Gap at charge neutrality of a Dirac cone in a square superlattice with plane group p4gm

In the infinite plane, H = σ·p + U + mσz with p = −i∇ and

U = 0.6 C₂
m = 0.5 − 0.6 C₁
C₁ = cos 2x + cos 2y
C₂ = sin 2x sin y − sin x sin 2y

The coordinates are the phases of the reciprocal basis vectors b₁ and b₂, the second anticlockwise of the first, and energies are in units of ħ|b₁| times the cone's velocity. Reciprocal vectors G = (h, j) have integer entries, and |G|² = h² + j². Number the bands in order as …, −1, 1, …, continuing from the bare cones. Bound Δ = min E₁(k) − max E₋₁(k).

Bounds, including those on ‖W‖ and |k| below, are rounded outwards (lower ones down, upper ones up). Percentages and bounds on Δ come from the printed numbers.

Subdivision bounds the two entries of W = U + mσz: −0.71 ≤ 0.5 − 0.6 C₁ + 0.6 C₂ ≤ 2.15 and −2.15 ≤ −0.5 + 0.6 C₁ + 0.6 C₂ ≤ 0.71. So ‖W‖ ≤ 2.15.

H has no lowest level, so a truncated matrix A gives no bound by itself. In the window |E| < 0.83, and for |k| ≤ 0.708, an omitted wave keeps a margin d = |G| − 0.708 − 2.15 − 0.83. If every d is positive, the omitted block of H − E has an inverse between ±1/d, even while W is being switched on. So by the Schur complement, with N states kept, bands −1 and 1 lie between levels N/2 and N/2 + 1 of A − R and the same levels of A + R, where R = Σ W|p⟩⟨p|W/d over the omitted states. A bound counts only if it falls inside the window. Where a coarse search puts the edges:

states | least d | E₋₁ at Γ, in A | certified | E₁ at Γ, in A | certified
18 | (√4 − 0.708) − 2.98 ≈ −1.69 | −0.5000 | no bound | 0.5000 | no bound
42 | (√8 − 0.708) − 2.98 ≈ −0.86 | −0.3982 | no bound | 0.3982 | no bound
90 | (√16 − 0.708) − 2.98 ≈ 0.31 | −0.4020 | [−0.448, −0.349] | 0.4020 | [0.349, 0.448]
162 | (√26 − 0.708) − 2.98 ≈ 1.41 | −0.40248 | [−0.40268, −0.40229] | 0.40248 | [0.40229, 0.40268]

In A, E₋₁ is too low with 18 states and too high with 42 or 90 states, and E₁ is too low with 42 or 90 states and too high with 18 states. The lattice's symmetries, with the spin turned to match and time reversed for each reflection, leave 1/8 of the zone, a triangle with corners Γ = (0, 0), X = (1/2, 0) and M = (1/2, 1/2).

k | bare cones | E₋₁ | E₁
Γ | 0, 0 | [−0.403, −0.402] | [0.402, 0.403]
X | −0.50, 0.50 | [−0.591, −0.589] | [0.589, 0.591]
M | −0.71, 0.71 | [−0.722, −0.718] | [0.718, 0.722]

A is affine in k. On a triangle, the top Ritz value of A + R in the centre's states up to band −1 is convex, and so greatest at a corner. Six triangles give E₋₁ ≤ −0.397:

corners | top Ritz value there
Γ, (1/8, 0), (1/16, 1/16) | −0.397, −0.412, −0.408
(1/16, 1/16), (1/8, 0), (1/8, 1/8) | −0.408, −0.412, −0.427
(1/8, 0), (1/4, 0), (1/8, 1/8) | −0.414, −0.451, −0.423
(1/8, 1/8), (1/4, 0), (1/4, 1/4) | −0.425, −0.442, −0.496
(1/4, 0), X, (1/4, 1/4) | −0.449, −0.570, −0.480
(1/4, 1/4), X, M | −0.494, −0.540, −0.687

For E₁, add to A − R a large multiple of the projector on the centre's states up to band −1. By its rank, the least eigenvalue is still at most the level that bounds E₁. That is concave, and so least at a corner. Six triangles give E₁ ≥ 0.397:

corners | least eigenvalue there
Γ, (1/8, 0), (1/16, 1/16) | 0.397, 0.412, 0.408
(1/16, 1/16), (1/8, 0), (1/8, 1/8) | 0.408, 0.412, 0.427
(1/8, 0), (1/4, 0), (1/8, 1/8) | 0.414, 0.451, 0.423
(1/8, 1/8), (1/4, 0), (1/4, 1/4) | 0.425, 0.442, 0.496
(1/4, 0), X, (1/4, 1/4) | 0.449, 0.570, 0.480
(1/4, 1/4), X, M | 0.494, 0.539, 0.686

Conversely, E₋₁ ≥ −0.40268 at Γ and E₁ ≤ 0.40268 there too, so Δ ≤ 0.80536. The slack is the distance to that, as a share of its size. Now bisect the worst cell repeatedly, each half keeping its parent's bound if that is better.

triangles | max E₋₁ ≤ | min E₁ ≥ | Δ ≥ | slack | time
6 + 6 | −0.3978 | 0.3978 | 0.7956 | 1.2% | 0.6 s
24 + 24 | −0.40229 | 0.40229 | 0.80458 | 0.097% | 2.6 s

So 0.80458 ≤ Δ ≤ 0.80536. Discarding the cells whose bounds rule them out puts the maximum within 0.045 of Γ and the minimum within 0.045 of Γ, up to symmetry.